Searching for the best lower bound from a fixed number of operators: 8 electrons in 6 orbitals of formaldonitrone

Formaldonitrone (CH₃NO, SMILES C=[NH+][O-]). It lies in the xy plane. Bond lengths in Å: C–N 1.29; N–O 1.24; C–H5 1.07. We keep 8 electrons in 6 localized RHF/def2-SVP orbitals, and freeze the other 16. Filled in the mean field: 1 = σ(C–H5), 2 = πz(C–N), 3 = p(O), 4 = pz(O). Empty: 5 = πz*(C–N–O), 6 = σ*(C–H5).

Let a_p and b_p remove an up and a down electron from orbital p, and E_pq = a_p†a_q + b_p†b_q. Then H = Σ h_pq E_pq + ½ Σ (pq|rs) (E_pq E_rs − δ_qr E_ps) is defined by these rounded integrals, with h_pq = h_qp and (pq|rs) = (qp|rs) = (rs|pq). Any others are set to zero. That can drop small repulsion integrals. With that and the rounding, this H is only a model of the active space. Energies are in millihartree.
h11 = −2979, h22 = −2991, h33 = −3408, h44 = −3358, h55 = −2777, h66 = −2066, h13 = 25, h16 = −260, h24 = −181, h25 = 139, h36 = −43, h45 = −193
(11|11) = 711, (11|22) = 373, (11|33) = 187, (11|44) = 212, (11|55) = 381, (11|66) = 647, (22|22) = 509, (22|33) = 300, (22|44) = 324, (22|55) = 482, (22|66) = 370, (33|33) = 753, (33|44) = 630, (33|55) = 362, (33|66) = 192, (44|44) = 647, (44|55) = 387, (44|66) = 215, (55|55) = 494, (55|66) = 378, (66|66) = 644
(12|12) = 17, (14|14) = 4, (15|15) = 23, (16|16) = 152, (24|24) = 24, (25|25) = 139, (26|26) = 11, (34|34) = 32, (35|35) = 6, (45|45) = 92, (56|56) = 16
(11|13) = 7, (11|16) = 9, (11|24) = −43, (11|25) = 92, (11|36) = −12, (11|45) = −77, (22|13) = −3, (22|16) = 74, (22|24) = 13, (22|25) = −50, (22|45) = −67, (33|13) = −6, (33|16) = 26, (33|24) = 38, (33|25) = −62, (33|36) = 26, (33|45) = 145, (44|13) = −5, (44|16) = 32, (44|24) = 37, (44|25) = −59, (44|36) = 20, (44|45) = 140, (55|13) = −3, (55|16) = 81, (55|24) = 11, (55|25) = −37, (55|36) = 3, (55|45) = −37, (66|13) = 6, (66|16) = −4, (66|24) = −40, (66|25) = 88, (66|36) = −12, (66|45) = −73
(12|14) = −8, (12|15) = 19, (12|26) = 11, (12|46) = −5, (12|56) = 14, (13|16) = −5, (14|15) = −10, (14|26) = −5, (14|46) = 3, (14|56) = −7, (15|26) = 13, (15|46) = −6, (15|56) = 17, (16|24) = −12, (16|25) = 30, (16|36) = 4, (16|45) = −20, (24|25) = −54, (24|45) = 11, (25|36) = −4, (25|45) = −14, (26|46) = −5, (26|56) = 13, (34|35) = 13, (36|45) = 9, (46|56) = −6

E₀ is the lowest energy of this finite-basis H for 8 electrons with total spin 0. ⟨H⟩ is linear in the moments γ_pq = ⟨E_pq⟩ and Γ(pq|rs) = ⟨E_pq E_rs⟩ − δ_qr γ_ps, the spin-free one- and two-electron reduced density matrices (RDMs). As H is real, we can take the state to be real, with γ_pq = γ_qp and Γ(pq|rs) = Γ(rs|pq) = Γ(qp|sr). Minimizing ⟨H⟩ over all values of the moments that meet a chosen set of necessary conditions is a semidefinite program, and gives a lower bound (the variational 2-RDM method, or bootstrap).

Our operators are the excitations E_pq, the triplet excitations M_pq = √6 b_p†a_q, the singlet pairs S_pq = b_q a_p + b_p a_q, the triplet pairs T_pq = √6 a_q a_p, the hole pairs S† and T†, and c_p = √2 a_p and c†. The square roots only clear fractions. Averaging a state over all directions of its spin leaves γ and Γ unchanged, so we always do so, for trial states too. Then γ and Γ determine the averages of our operators' products. Normal ordering gives
⟨E_pq†E_rs⟩ = δ_pr γ_qs + Γ(qp|rs)
⟨M_pq†M_rs⟩ = 3δ_pr γ_qs − Γ(qp|rs) − 2Γ(qs|rp)
⟨S_pq†S_rs⟩ = Γ(pr|qs) + Γ(ps|qr)
⟨T_pq†T_rs⟩ = Γ(pr|qs) − Γ(ps|qr)
For holes, add 2δ_pq w_rs + 2δ_rs w_pq − δ_ps w_rq − δ_rq w_ps to each Γ(pq|rs), where w = δ − γ.

The N-representability conditions that we impose are:
- Sum rules, two for the number of electrons and one for the total spin: Σ γ_pp = 8, Σ_r Γ(pq|rr) = 7γ_pq and Σ_r Γ(pr|rq) = −2γ_pq.
- Box bounds: 0 ≤ γ_pp ≤ 2, 0 ≤ Γ(pp|qq) ≤ 4, and any other γ is within ±1 and Γ within ±2.
- ⟨A†A⟩ ≥ 0 for each single operator A above.
- The square O†O has ⟨O†O⟩ ≥ 0 for every real combination O of the operators in a chosen basis, so that their moment matrix ⟨A†B⟩ is positive semidefinite. It has a block for each type of operator, and the constant 1 counts as type E. Complete blocks give the P (S, T), Q (S†, T†) and G (E, M) conditions.

This H is small enough to diagonalize, so we do that first. To make a trial state, we take the main kets of the exact lowest state, and optimize and round their amplitudes. This trial state, which we don't normalize, gives an upper bound. In its kets, pq creates the singlet pair a_p†b_q† + a_q†b_p†, and pp creates a_p†b_p†.
ψ = 200|11 22 33 44⟩ − 36|11 33 44 55⟩ − 21|11 22 33 55⟩ − 17|22 33 44 66⟩ − 13|11 24 33 55⟩ − 4|11 22 33 45⟩ + 4|12 33 44 56⟩ + 3|33 44 55 66⟩ − 2|14 22 33 56⟩ − 2|22 33 44 55⟩ + 2|22 33 55 66⟩ − |11 22 36 44⟩ − |11 22 36 45⟩ + |11 25 36 44⟩ + |16 22 33 45⟩ + |16 22 33 55⟩ + |24 33 55 66⟩
Its energy is U ≈ −14954.334, and its correlation energy, counted from its first ket, is 52. The orbitals hold 1.98, 1.93, 2.00, 1.97, 0.10 and 0.02 electrons. By the gap we mean U minus the lower bound, and by a gain or loss a rise or fall of the lower bound. We also solve with complete blocks beforehand, and use that bound and E₀ to judge our progress and decide when to stop.

We start with the operators that come nearest to annihilating ψ, those whose ⟨A†A⟩ in ψ is under 0.3 times its average over all states with this number and spin:
Block E: all but the constant, E11, E22, E33, E44, E51, E52, E53, E54, E61, E62, E63 and E64
Block M: all but M51, M52, M53, M54, M61, M62, M63 and M64
Block S: S15, S16, S25, S26, S35, S36, S45, S46, S55, S56, S66
Block S†: all but S55†, S56† and S66†
Block T: all but T12, T13, T14, T23, T24 and T34
Block T†: all but T26† and T56†
Block c: c5, c6
Block c†: all but c5† and c6†
The bound is then −16180.

We may add 9 operators, and want the smallest gap. We first choose them greedily. At each step we look for single operators or small groups that would rule out the current minimizer, and shortlist them, mainly by cheap estimates that use ψ. We try each candidate by solving again, and keep the one that raises the bound most per operator. Those that we show or work through are picked afterwards: the winner, and a sample that favours large gains and violations. Choices are made before rounding, and ties or very near ties are broken arbitrarily. Gains, losses and computed bounds follow from the rounded gaps, so a very small gain or loss shows as zero. Moments, matrix entries, weights and other diagnostics are each rounded from unrounded values, so they can disagree in the last digits, or show as zero when small. Numbers are computed in floating point unless they are called proved. Proved bounds are rounded outwards, and the windows between them come from the printed numbers, as do percentages. By the minimizer we mean the optimal moments, taken near their analytic centre if they aren't unique.

The dual solution is a certificate: it writes ⟨H⟩ as the bound plus nonnegative terms, such as weighted squares. A term's slack is its value in ψ, so the slacks add up to the gap and show where the bound, or ψ, falls short. In a tight certificate, an operator's square can therefore have a large weight only if the operator nearly annihilates ψ. A certificate's split into squares isn't unique, so squares that we quote in different places can come from different splits.

Step 1. The gap is 1226. We try 28 candidates, and show 7.
Terms with most slack, taking at most one from each block: 152(2 + Γ(16|16)) has 278; 139(2 + Γ(25|25)) has 231; 92(2 + Γ(45|45)) has 166.
(a) The minimizer has Γ(25|25) = −2 (−0.34 in ψ; coefficient 139 in ⟨H⟩, counting every term with this moment) and Γ(15|26) = −2 (−0.04 in ψ; coefficient 26 in ⟨H⟩). For A = M16, B = M25 and C = M52,
⟨A†A⟩ = 3γ66 − 2Γ(11|66) − Γ(16|61) = 0
⟨A†B⟩ = −2Γ(12|56) − Γ(16|52) = 0, ⟨B†B⟩ = 3γ55 − 2Γ(22|55) − Γ(25|52) = 0
⟨A†C⟩ = −2Γ(15|26) − Γ(16|25) = 6, ⟨B†C⟩ = −3Γ(25|25) = 6, ⟨C†C⟩ = 3γ22 − 2Γ(22|55) − Γ(25|52) = 6
So O = A + B − C has ⟨O†O⟩ = −18, against 3.7 in ψ.
Adding M52 would constrain Γ(25|25), Γ(16|25), Γ(25|45), Γ(15|26) and Γ(25|36), whose box-bound terms have slack 231 + 118 + 53 + 51 + 16 = 469. It gains 382.
(b) The minimizer has Γ(15|15) = −2 (−0.02 in ψ; coefficient 23 in ⟨H⟩), Γ(25|25) = −2 (−0.34 in ψ; coefficient 139 in ⟨H⟩), γ11 = 2, γ22 = 2, γ55 = 0, Γ(11|11) = 2, Γ(12|12) = 0, Γ(22|22) = 2 and Γ(55|55) = 0. For O = S11† + S22† + S55†,
⟨O†O⟩ = [4 − 4γ11 + 2Γ(11|11)] + [4 − 4γ22 + 2Γ(22|22)] + [4 − 4γ55 + 2Γ(55|55)] + 4Γ(12|12) + 4Γ(15|15) + 4Γ(25|25) = 0.00 + 0.00 + 4.00 + 0.00 − 8.00 − 8.00 = −12.00, against 2.5 in ψ.
Adding S55† would constrain Γ(25|25), Γ(45|45), Γ(25|45), Γ(15|15) and Γ(35|35), whose box-bound terms have slack 231 + 166 + 53 + 46 + 12 = 508. It gains 541.
Gains from other candidates: E51 → 124; M61 → 423; M62 → 220; S11 → 334; S22 → 266.
We keep S55†, which puts a singlet pair into πz*(C–N–O). To see why S22† and S55† go together, note that S22†|11 33 44 55⟩ = S55†|11 22 33 44⟩. These kets have amplitudes −36 and 200 in ψ, so they cancel in S22† + 0.18 S55†. Its square averages to less than 0.0001 in ψ, against 0.12 for S22† alone. The new certificate has S55† in the square of S22† + 0.66 S44† + 0.38 S16† + 0.27 S55† + …, with weight 128, and its cross terms with S55† supply all of the coefficient 139 of Γ(25|25) in ⟨H⟩.

Step 2. The gap is 685. We try 30 candidates.
Slack in each block or other part of the certificate, leaving out any that rounds to zero: box bounds 669, E 3, M 7, S 2, S† 4.
The off-diagonal moments that lower the minimizer's energy most, relative to ψ, are γ16 = 1.00 (0.00 in ψ; coefficient −520 in ⟨H⟩), Γ(16|16) = −2 (−0.17 in ψ; coefficient 152 in ⟨H⟩), Γ(16|25) = −2 (−0.04 in ψ; coefficient 60 in ⟨H⟩) and Γ(36|44) = −2 (−0.02 in ψ; coefficient 40 in ⟨H⟩).
As a check, we then solve for each operator not yet in block E, with these gains: the constant → 9; E11 → 9; E22 → 9; E33 → 9; E44 → 9; E51 → 75; E52 → 133; E53 → 7; E54 → 114; E61 → 470; E62 → 101; E63 → 69; E64 → 53.
And for each not yet in block M: M51 → 235; M52 → 76; M53 → 32; M54 → 35; M61 → 407; M62 → 216; M63 → 25; M64 → 131.
And for each not yet in block S: S11 → 279; S12 → 103; S13 → 25; S14 → 49; S22 → 21; S23 → 7; S24 → 19; S33 → 7; S34 → 7; S44 → 0.
And for each not yet in block S†: S56† → 160; S66† → 352.
And for each not yet in block T: T12 → 1; T13 → 9; T14 → 1; T23 → 7; T24 → 0; T34 → 7.
And for each not yet in block T†: T26† → 0; T56† → 9.
And for each not yet in block c: c1 → 1; c2 → 0; c3 → 7; c4 → 0.
The best of these is also the best of our candidates. We keep E61, which moves an electron from σ(C–H5) to σ*(C–H5).

In tables, O combines the new operators, and perhaps some already in the basis, so that its square has a negative average at the minimizer.

Step 3. The gap is 214.8. We try 29 candidates, and show 10.
Slack by part: box bounds 169, E 33, M 3, S 1, S† 8, T† 1.
Off the diagonal, the energy is lowered most by Γ(15|26) = −2 (−0.04 in ψ; coefficient 26 in ⟨H⟩), Γ(36|45) = −2 (−0.02 in ψ; coefficient 18 in ⟨H⟩), Γ(16|25) = −0.51 (−0.04 in ψ; coefficient 60 in ⟨H⟩) and Γ(15|46) = 2 (0.01 in ψ; coefficient −12 in ⟨H⟩).
The minimizer has Γ(26|46) = 2 (0.00 in ψ; coefficient −10 in ⟨H⟩), Γ(22|44) = 3.62, Γ(24|42) = −1.77 and Γ(66|66) = 0.00. For O = S66 − 0.8 S24,
⟨O†O⟩ = 2Γ(66|66) + 0.64[Γ(22|44) + Γ(24|42)] − 3.2Γ(26|46) = 0.00 + 1.18 − 6.40 = −5.22, against 1.3 in ψ.
Adding S24 would constrain Γ(26|46), whose box-bound term has slack 20. It gains 19.9.
Other candidates:
add | O | ⟨O†O⟩ | in ψ | gain
E51 | E46 − 0.6 E51 | −1.8 | 0.67 | 73.3
E62 | E15 − E46 + E62 | −6.2 | 1.8 | 89.8
M51 | M26 − 0.5 M51 | −1.7 | 1.3 | 85.3
M52 | M16 − 0.6 M52 | −3.5 | 2.0 | 55.1
M62 | M26 − M46 − M62 | −18 | 5.7 | 109.7
M64 | M26 + 0.6 M64 | −5.1 | 2.1 | 63.9
S66† | S24† − 0.6 S66† | −3.3 | 1.4 | 49.3
T14 | T56 − 0.3 T14 | −0.46 | 0.55 | 14.7
T14, T34 | T56 − 0.3 T34 − 0.2 T14 | −1.1 | 0.76 | 14.7
We keep M62, which moves an electron from πz(C–N) to σ*(C–H5) and flips its spin.

Step 4. The gap is 105.1. We try 25 candidates.
Slack by part: box bounds 67, E 19, M 13, S 1, S† 4, T† 1.
Terms with most slack: 18(2 + Γ(36|45)) has 36; 12(2 − Γ(15|46)) has 24.
Off the diagonal, the energy is lowered most by Γ(16|16) = −0.41 (−0.17 in ψ; coefficient 152 in ⟨H⟩), Γ(36|45) = −2 (−0.02 in ψ; coefficient 18 in ⟨H⟩), Γ(15|46) = 2 (0.01 in ψ; coefficient −12 in ⟨H⟩) and Γ(33|45) = −0.15 (−0.07 in ψ; coefficient 290 in ⟨H⟩).
As a check, we then solve for each operator not yet in block E, with these gains: the constant → 0.1; E11 → 0.1; E22 → 0.1; E33 → 0.1; E44 → 0.0; E51 → 25.1; E52 → 9.9; E53 → 7.6; E54 → 38.9; E62 → 8.5; E63 → 37.8; E64 → 21.6.
And for each not yet in block M: M51 → 28.4; M52 → 9.7; M53 → 15.4; M54 → 23.6; M61 → 30.7; M63 → 5.9; M64 → 41.1.
And for each not yet in block S: S11 → 7.3; S12 → 2.0; S13 → 0.0; S14 → 23.7; S22 → 0.0; S23 → 6.0; S24 → 0.0; S33 → 0.0; S34 → 0.0; S44 → 0.0.
And for each not yet in block S†: S56† → 35.9; S66† → 9.7.
And for each not yet in block T: T12 → 0.0; T13 → 0.0; T14 → 12.1; T23 → 6.1; T24 → 0.0; T34 → 0.0.
And for each not yet in block T†: T26† → 0.0; T56† → 25.1.
The best of these is also the best of our candidates. We keep M64, which moves an electron from pz(O) to σ*(C–H5) and flips its spin. The new certificate has M64 in the square of M15 − 0.75 M35 − 0.17 M41 + 0.12 M64 + …, with weight 49, and its cross terms with M64 supply all of the coefficient −12 of Γ(15|46) in ⟨H⟩.

Step 5. The gap is 64.0. We try 27 candidates, and show 11.
Terms with most slack: 9.0(2 − Γ(35|46)) has 18; the square of E16 + 0.23 E61 − 0.11 E45 − 0.1 E42 + … with weight 330 has 15.
(a) The minimizer has Γ(35|46) = 2 (0.01 in ψ; coefficient 0 in ⟨H⟩), Γ(36|45) = −1.26 (−0.02 in ψ; coefficient 18 in ⟨H⟩), Γ(33|44) = 3.90, Γ(34|43) = −1.95, Γ(55|66) = 0.10 and Γ(56|65) = −0.04. For O = T56 − 0.5 T34,
⟨O†O⟩ = [Γ(55|66) − Γ(56|65)] + 0.25[Γ(33|44) − Γ(34|43)] − [Γ(35|46) − Γ(36|45)] = 0.14 + 1.46 − 3.26 = −1.66, against 1.5 in ψ.
Adding T34 would constrain Γ(35|46), whose box-bound term has slack 18. It gains 13.8.
(b) The minimizer has Γ(35|46) = 2 (0.01 in ψ; coefficient 0 in ⟨H⟩) and Γ(36|45) = −1.26 (−0.02 in ψ; coefficient 18 in ⟨H⟩). For A = T34† and B = T56†,
⟨A†A⟩ = 6 − 3γ33 − 3γ44 + Γ(33|44) − Γ(34|43) = 0.00
⟨A†B⟩ = Γ(35|46) − Γ(36|45) = 3.26, ⟨B†B⟩ = 6 − 3γ55 − 3γ66 + Γ(55|66) − Γ(56|65) = 5.58
So O = A − 0.5B has ⟨O†O⟩ = −1.9, against 1.4 in ψ.
Adding T56† would constrain Γ(35|46) and Γ(26|35), whose box-bound terms have slack 18 + 8 = 26. It gains 27.2.
(c) The minimizer has Γ(26|35) = −2 (−0.01 in ψ; coefficient 0 in ⟨H⟩). For A = S23† and B = S56†,
⟨A†A⟩ = 2 − γ22 − γ33 + Γ(22|33) + Γ(23|32) = 0.00
⟨A†B⟩ = Γ(25|36) + Γ(26|35) = −1.05, ⟨B†B⟩ = 2 − γ55 − γ66 + Γ(55|66) + Γ(56|65) = 1.88
So O = A + 0.4B has ⟨O†O⟩ = −0.54, against 0.31 in ψ.
Adding S56† would constrain Γ(35|46) and Γ(26|35), whose box-bound terms have slack 18 + 8 = 26. It gains 26.5.
Gains from other candidates: E53 → 24.4; E63 → 21.9; E64 → 16.4; M54 → 16.2; M63 → 19.4; S23 → 6.3; S34 → 7.0; T23 and T34 → 21.1.
We keep T56†, which puts a triplet pair into πz*(C–N–O) and σ*(C–H5). The new certificate has T56† in the square of T34† + 0.44 T23† + 0.28 T35† − 0.04 T56† + …, with weight 73, and its cross terms with T56† supply 6.0 of the coefficient 18 of Γ(36|45) in ⟨H⟩.

Steps 6 to 9, showing only what we keep:
step | gap | add | O | ⟨O†O⟩ | in ψ | gain
6 | 36.8 | S66† | S11† + 0.2 S66† | −0.19 | 0.053 | 13.2
7 | 23.61 | S56† | S12† + 0.2 S56† | −0.082 | 0.048 | 3.45
8 | 20.16 | E52 | E16 + 0.9 E25 + 0.3 E52 + 0.3 E61 | −0.21 | 0.12 | 9.08
9 | 11.08 | E54 | E16 − 0.8 E45 − 0.2 E54 + 0.2 E61 | −0.058 | 0.049 | 3.43

With 9 operators added, the bound is −14961.98 and the gap is 7.65.

Later choices can make earlier ones redundant, so we next try swaps. We take out each of the added operators in turn, try up to 20 likely others in its place, and list the best of them. For up to seven rounds we make the best swap, unless it gains very little. After the first round, a table may show only the best swap and a random sample of the others.

Swap 1. The gap is 7.65.
Terms with most slack: the square of M56 − 0.41 M26 + 0.25 M32 + 0.21 M46 + … with weight 54 has 2.3; the square of S11† + 0.32 S22† + 0.22 S13† − 0.2 S24† + … with weight 173 has 1.2.
take out | gap without it | put in | gap then
E52 | 15.64 | M51 | 14.24
E54 | 11.08 | S11 | 10.51
E61 | 12.68 | S11 | 10.70
M62 | 7.66 | S11 | 6.41
M64 | 7.66 | S11 | 6.40
S55† | 98.0 | M51 | 54.7
S56† | 19.63 | E51 | 10.41
S66† | 22.25 | S11 | 13.41
T56† | 7.95 | S11 | 6.60
Without M64, the minimizer has Γ(16|16) = −0.223 (−0.17 in ψ; coefficient 152 in ⟨H⟩), Γ(11|11) = 1.97 and Γ(66|66) = 0.015. For O = S66 + 0.1 S11,
⟨O†O⟩ = 2Γ(66|66) + 0.02Γ(11|11) + 0.4Γ(16|16) = 0.030 + 0.039 − 0.089 = −0.020, against 0.0009 in ψ.
We swap M64 for S11.

Swap 2. The gap is 6.40.
take out | gap without it | put in | gap then
E52 | 14.81 | M51 | 13.45
E61 | 10.72 | M52 | 9.95
M62 | 6.42 | E51 | 5.91
S55† | 55.7 | M54 | 42.8
S66† | 14.00 | M61 | 12.94
T56† | 6.61 | E51 | 6.12
Without M62, the minimizer has Γ(56|65) = −0.015 (0.001 in ψ; coefficient 16 in ⟨H⟩) and Γ(26|65) = −0.007 (0.000 in ψ; coefficient 26 in ⟨H⟩). For A = E26, B = E56, C = E41 and D = E51,
⟨A†A⟩ = γ66 + Γ(26|62) = 0.0111
⟨A†B⟩ = Γ(26|65) = −0.0073, ⟨B†B⟩ = γ66 + Γ(56|65) = 0.0087
⟨A†C⟩ = Γ(14|26) = −0.0005, ⟨B†C⟩ = Γ(14|56) = 0.0098, ⟨C†C⟩ = γ11 + Γ(14|41) = 0.031
⟨A†D⟩ = Γ(15|26) = −0.107, ⟨B†D⟩ = γ16 + Γ(15|56) = −0.023, ⟨C†D⟩ = Γ(14|51) = 0.059, ⟨D†D⟩ = γ11 + Γ(15|51) = 1.89
So O = A + B − 0.4C + 0.1D has ⟨O†O⟩ = −0.0091, against 0.022 in ψ.
We swap M62 for E51.

Swap 3. The gap is 5.91.
take out | gap without it | put in | gap then
E52 | 14.89 | M51 | 13.51
E54 | 10.49 | M51 | 9.73
S55† | 52.0 | M54 | 38.8
S56† | 8.52 | M52 | 7.32
S66† | 53.0 | E62 | 12.03
T56† | 6.13 | M52 | 5.81
Without T56†, the minimizer has Γ(15|26) = −0.10 (−0.04 in ψ; coefficient 26 in ⟨H⟩) and Γ(22|55) = 0.070 (0.063 in ψ). For A = M25, B = M45, C = M16 and D = M52,
⟨A†A⟩ = 3γ55 − 2Γ(22|55) − Γ(25|52) = 0.2119
⟨A†B⟩ = −2Γ(24|55) − Γ(25|54) = −0.1098, ⟨B†B⟩ = 3γ55 − 2Γ(44|55) − Γ(45|54) = 0.098
⟨A†C⟩ = −2Γ(12|56) − Γ(16|52) = 0.0170, ⟨B†C⟩ = −2Γ(14|56) − Γ(16|54) = −0.004, ⟨C†C⟩ = 3γ66 − 2Γ(11|66) − Γ(16|61) = 0.067
⟨A†D⟩ = −3Γ(25|25) = 1.019, ⟨B†D⟩ = −3Γ(25|45) = −0.362, ⟨C†D⟩ = −2Γ(15|26) − Γ(16|25) = 0.261, ⟨D†D⟩ = 3γ22 − 2Γ(22|55) − Γ(25|52) = 5.68
So O = A + 0.5B + 0.4C − 0.17D has ⟨O†O⟩ = −0.0069, against 0.017 in ψ.
We swap T56† for M52.

Swap 4. The gap is 5.81.
Slack by part: E 2.3, M 0.9, S 0.2, S† 1.8, T† 0.6.
take out | gap without it | put in | gap then
E51 | 6.23 | M61 | 5.52
E54 | 45.7 | T56† | 10.06
M52 | 6.13 | S22 | 5.88
S55† | 40.4 | M53 | 28.48
S56† | 7.33 | M61 | 6.25
S66† | 53.2 | E62 | 12.16
Without E51, the minimizer has Γ(15|26) = −0.08 (−0.04 in ψ; coefficient 26 in ⟨H⟩) and Γ(16|16) = −0.197 (−0.168 in ψ; coefficient 152 in ⟨H⟩). For A = M16, B = M25, C = M52 and D = M61,
⟨A†A⟩ = 3γ66 − 2Γ(11|66) − Γ(16|61) = 0.067
⟨A†B⟩ = −2Γ(12|56) − Γ(16|52) = 0.027, ⟨B†B⟩ = 3γ55 − 2Γ(22|55) − Γ(25|52) = 0.216
⟨A†C⟩ = −2Γ(15|26) − Γ(16|25) = 0.226, ⟨B†C⟩ = −3Γ(25|25) = 1.013, ⟨C†C⟩ = 3γ22 − 2Γ(22|55) − Γ(25|52) = 5.67
⟨A†D⟩ = −3Γ(16|16) = 0.591, ⟨B†D⟩ = −2Γ(15|26) − Γ(16|25) = 0.23, ⟨C†D⟩ = −2Γ(12|56) − Γ(16|52) = 0.03, ⟨D†D⟩ = 3γ11 − 2Γ(11|66) − Γ(16|61) = 5.93
So O = A + 0.7B − 0.2C − 0.12D has ⟨O†O⟩ = −0.030, against 0.038 in ψ.
We swap E51 for M61.

Swap 5. The gap is 5.52.
Terms with most slack: the square of E56 + 0.54 E26 − 0.44 E12 − 0.35 E41 + … with weight 59 has 0.8; the square of S12† − 0.78 S14† + 0.62 S15† + 0.26 S46† + … with weight 70 has 0.7; the square of M56 + 0.65 M46 + 0.51 M32 − 0.49 M34 + … with weight 10 has 0.5.
take out | gap without it | put in | gap then
E52 | 15.71 | T56† | 13.92
E54 | 46.3 | T56† | 10.03
E61 | 9.97 | M54 | 9.04
S11 | 7.41 | T56† | 7.03
S56† | 8.10 | M54 | 5.32
S66† | 52.3 | M62 | 11.27
Without S56†, the minimizer has Γ(15|46) = 0.22 (0.01 in ψ; coefficient −12 in ⟨H⟩). For A = M16, B = M45, C = M54 and D = M61,
⟨A†A⟩ = 3γ66 − 2Γ(11|66) − Γ(16|61) = 0.07
⟨A†B⟩ = −2Γ(14|56) − Γ(16|54) = −0.041, ⟨B†B⟩ = 3γ55 − 2Γ(44|55) − Γ(45|54) = 0.12
⟨A†C⟩ = −2Γ(15|46) − Γ(16|45) = −0.51, ⟨B†C⟩ = −3Γ(45|45) = 0.69, ⟨C†C⟩ = 3γ44 − 2Γ(44|55) − Γ(45|54) = 5.64
⟨A†D⟩ = −3Γ(16|16) = 0.53, ⟨B†D⟩ = −2Γ(15|46) − Γ(16|45) = −0.51, ⟨C†D⟩ = −2Γ(14|56) − Γ(16|54) = −0.04, ⟨D†D⟩ = 3γ11 − 2Γ(11|66) − Γ(16|61) = 5.92
So O = A − 0.9B + 0.2C − 0.2D has ⟨O†O⟩ = −0.14, against 0.16 in ψ.
We swap S56† for M54.

Swap 6. The gap is 5.32.
take out | gap without it | put in | gap then
E52 | 35.9 | S56† | 15.22
E54 | 47.8 | T56† | 11.39
E61 | 10.09 | S56† | 9.04
M52 | 15.73 | S56† | 6.01
M54 | 8.10 | S56† | 5.52
M61 | 8.08 | S56† | 5.60
S11 | 8.74 | S56† | 7.13
S55† | 36.7 | M53 | 24.84
S66† | 51.0 | M62 | 9.89
These swaps would gain very little, if anything, so we stop.

A greedy search favours the blocks that it has already opened. So for each block that lacks more than 6 operators at the start, we also try filling it first, and using the others only once it stops gaining. In both stages we undo any last steps that gain little per operator. These are the operators picked, with the gap after each:
Block E first: E61 → 730; E52 → 422; E54 → 224.8; E51 → 111.5; E62 → 70.4; E53 → 58.7; E11 and E44 → 50.2; E22 → 47.1.
Block M first: M61 → 803; M52 → 501; M51 → 317; M54 → 153.4; M53 → 92.2; M62 → 48.4; M64 → 44.7; S55† → 27.91; E61 → 21.72.
Block S first: S11 → 892; S22 → 638; S44 → 471; S12 → 370; S24 → 294.2; S14 → 246.7; S13 → 223.3; S33 → 211.4; E61 → 102.8.
We also try a beam search, with a tighter shortlist. It extends each basis by only its most promising candidates, and keeps the best four such bases of each size, counting those with equal gaps as one. It picks these, with the gap after each: S55† → 685; E61 → 214.8; M62 → 105.1; E54 → 66.2; S56† → 29.31; S66† → 17.26; E52 → 7.96; E11 and E22 → 5.38.

We can also work downwards, by completing blocks and then repeatedly dropping the new operators that the certificate needs least, until few enough are left:
blocks completed | new operators | gap with them all | left after pruning | gap
all | 48 | 1.975 | 1, E11, E52, E54, E61, S11, S55†, S56†, S66† | 5.12
We also try completing block E or block S, but even that doesn't beat the greedy choice, so we don't prune them.

The best choice that we kept is the constant, E11, E52, E54, E61, S11, S55†, S56† and S66†, with a gap of 5.12 against the greedy 7.65. It has 6 operators in common with the greedy choice.

Completing every block, which gives all of P, Q and G, would leave a gap of 1.975. Adding the T1 and T2 conditions as well, ⟨O†O + OO†⟩ ≥ 0 for every cubic O, would leave 0.299.

The sum-of-squares certificate for the conditions that we chose, rounded to rational numbers and verified in exact arithmetic, proves E₀ ≥ −14959.46. These are some of its main squares:
weight | operator | slack
275 | E16 − 0.25 E66 − 0.23 E11 + 0.47 + … | 0.2
189 | S11† + 0.16 S13† + 0.1 S66† − 0.1 S36† + … | 0.2
162 | S44† + 0.54 S45† + 0.12 S25† + 0.11 S55† + … | 0.01
141 | E66 + 0.97 E11 + 0.84 E25 − 1.94 + … | 0.1
119 | S22† − 0.29 S45† + 0.19 S55† − 0.09 S25† + … | 0.2
79 | E45 + 0.63 E25 − 0.6 E31 + 0.07 E54 + … | 0.04
The sum E11 + E66 counts the electrons in σ(C–H5) and σ*(C–H5) together, and that number fluctuates much less than its parts: its variance is 0.00061 in ψ, against 0.031 for E66 alone.
Note that S11†|22 33 44 66⟩ = S66†|11 22 33 44⟩. These kets have amplitudes −17 and 200 in ψ, so they cancel in S11† + 0.085 S66†. Its square averages to 0.00041 in ψ, against 0.029 for S11† alone.
Note that S44†|11 22 33 55⟩ = S55†|11 22 33 44⟩. These kets have amplitudes −21 and 200 in ψ, so they cancel in S44† + 0.1 S55†. Its square averages to 0.00029 in ψ, against 0.042 for S44† alone.

With the trial state, we have proved −14959.46 ≤ E₀ ≤ −14954.33, a window of 5.13, or 10% of ψ's correlation energy. Our earlier diagonalization gave E₀ ≈ −14954.63, so the lower bound is off by 4.83 and the upper by 0.30.